Building a superpotential for the attractive Hellmann potential, one function at a time

In the continuum in three dimensions, H = −½∇² + V(r) in atomic units, with V(r) = −(1 + 10e^(−0.2r))/r. Bound the lowest level E with ℓ = 0 and with ℓ = 1 by factorizing H. Errors are relative to the binding energy.

Bounds are rounded outwards (lower ones down, upper ones up). Errors come from the printed numbers, unless stated otherwise.

For ℓ = 0 and any φ(r), let A = d/dr − 1/r + φ. On reduced radial functions H = ½A†A + L, where L = V + ½(φ′ + 2φ/r − φ²), so E ≥ inf L (Barta), as A†A ≥ 0. If the solution of Au = 0 has a finite norm and energy, it gives the upper bound ⟨L⟩. Maximizing inf L is a convex problem. Of 27 candidate terms, each step adds the one that does best and can be rounded and proved in interval arithmetic, with near ties going to the shorter formula. A few of the others, picked by rank, are compared with it, using unrounded and uncertified optima. The tables give each step's bounds, L at a few radii, and the time to round and prove the lower bound. Errors are measured from the middle of the node count's interval.

1. Alone, a constant leaves an error of 3.4%. Using 1/(0.5 + r) instead would make it 4.8 times as large, and using e^(−2r) instead would make it 5.6 times as large. With φ = 11, L = 10/r − 60.5 − 10e^(−0.2r)/r ≥ −60.5, tightest at r = ∞. Here u = r exp(−11r).
2. Adding 1/(0.5 + r) removes 93% of the error. That gain would be 99% as large with e^(−2r), 54% with 1/r and under 1% with r e^(−4r²). With φ = 10.83 + 0.1/(0.5 + r), L = 9.83/r − 58.64445 − 10e^(−0.2r)/r + 0.1/(r(0.5 + r)) − 1.083/(0.5 + r) − 0.055/(0.5 + r)² ≥ −58.67, tightest at r ≈ 0.086. Here u = r (0.5 + r)^(−0.1) exp(−10.83r).
3. Adding r e^(−2r) removes 96% of the error. That gain would be 98% as large with r/(0.25 + r²), 90% with r/√(0.04 + r²) and under 1% with 1/r. With φ = 10.819 + 0.0905/(0.5 + r) + 0.341r e^(−2r), L = 9.819/r − 58.5253805 − 10e^(−0.2r)/r + 0.0905/(r(0.5 + r)) − 0.9791195/(0.5 + r) − 0.049345125/(0.5 + r)² + 0.5115e^(−2r) − 4.030279r e^(−2r) − 0.0308605r e^(−2r)/(0.5 + r) − 0.0581405r²e^(−4r) ≥ −58.5321, tightest at r ≈ 0.13.
4. Adding r e^(−25r²) removes 72% of the error. That gain would be 85% as large with r/(0.04 + r²). With φ = 10.819 + 0.0905/(0.5 + r) + 0.367r e^(−2r) − 0.0234r e^(−25r²), φ′ = −0.362/(1 + 2r)² + 0.367(1 − 2r)e^(−2r) + 0.0234(50r² − 1)e^(−25r²) and L ≥ −58.5284, tightest at r ≈ 0.055 and 0.21.

A validated node count gives −58.5269498 < E < −58.5269497.
step | lower | error | upper | error | L(0.02) | L(0.06) | L(0.12) | L(0.21) | L(0.4) | time
1 | −60.5 | 3.4% | −58.5269458 | 6.7×10⁻⁶% | −58.5 | −58.5 | −58.5 | −58.5 | −58.6 | 3 ms
2 | −58.67 | 0.24% | −58.52677 | 0.00031% | −57.82 | −58.62 | −58.63 | −58.46 | −58.14 | 30 ms
3 | −58.5321 | 0.0088% | −58.5269460 | 6.4×10⁻⁶% | −58.5300 | −58.5302 | −58.5320 | −58.5258 | −58.4558 | 60 ms
4 | −58.5284 | 0.0025% | −58.5269486 | 2.0×10⁻⁶% | −58.5280 | −58.5283 | −58.5278 | −58.5283 | −58.4913 | 90 ms

Refitting without one term multiplies the final unrounded error by 75 (a constant), 1500 (1/(0.5 + r)), 41 (r e^(−2r)) and 3.7 (r e^(−25r²)).

For ℓ = 1, L = V + ½(φ′ + 4φ/r − φ²).

1. Alone, 1/(2 + r) leaves an error of 9.0%. Using e^(−0.5r) instead would make it 1.2 times as large, and using a constant instead would make it 1.7 times as large. With φ = 13/(2 + r), L = −1/r − 10e^(−0.2r)/r + 26/(r(2 + r)) − 91/(2 + r)² ≥ −14.4, tightest at r ≈ 0.35. Here u = r² (2 + r)⁻¹³.
2. Adding r/(4 + r²) removes 97% of the error. That gain would be about as large with r e^(−0.25r²). With φ = 11.22/(2 + r) + 8.5r/(4 + r²), L = −1/r − 10e^(−0.2r)/r + 22.44/(r(2 + r)) + 21.25/(4 + r²) − 68.5542/(2 + r)² − 95.37r/((2 + r)(4 + r²)) − 44.625r²/(4 + r²)² ≥ −13.25, tightest at r ≈ 0.28 and 0.83. Here u = r² (4 + r²)^(−4.25) (2 + r)^(−11.22).
3. Adding a constant removes 90% of the error. That gain would be 85% as large with e^(−5r). With φ = 0.74/(2 + r) + 0.41r/(4 + r²) + 5.139, L = 9.278/r − 13.2046605 − 10e^(−0.2r)/r + 1.48/(r(2 + r)) − 3.80286/(2 + r) + 1.025/(4 + r²) − 2.10699r/(4 + r²) − 0.6438/(2 + r)² − 0.3034r/((2 + r)(4 + r²)) − 0.49405r²/(4 + r²)² ≥ −13.2167, tightest at r ≈ 0.30 and 1.1.

A validated node count gives −13.2128469 < E < −13.2128467.
step | lower | error | upper | error | L(0.1) | L(0.25) | L(0.43) | L(0.66) | L(1) | time
1 | −14.4 | 9.0% | −13.06 | 1.2% | −4.8 | −13.8 | −14.2 | −12.8 | −10.6 | 7 ms
2 | −13.25 | 0.28% | −13.21268 | 0.0013% | −12.569 | −13.244 | −13.225 | −13.232 | −13.217 | 30 ms
3 | −13.2167 | 0.029% | −13.21284592 | 6.7×10⁻⁶% | −13.1546 | −13.2156 | −13.2145 | −13.2129 | −13.2162 | 50 ms

At step 3 the dual optimum (uncertified), the lowest-energy distribution that these terms can't rule out, puts probabilities 0.779 and 0.221 at r ≈ 0.307 and 1.05. Its ⟨r⟩ ≈ 0.471 and ⟨V⟩ ≈ −28.3 compare with the true 0.456 and −28.3.

These factorizations alone put the excitation energy between 45.3102 and 45.3156.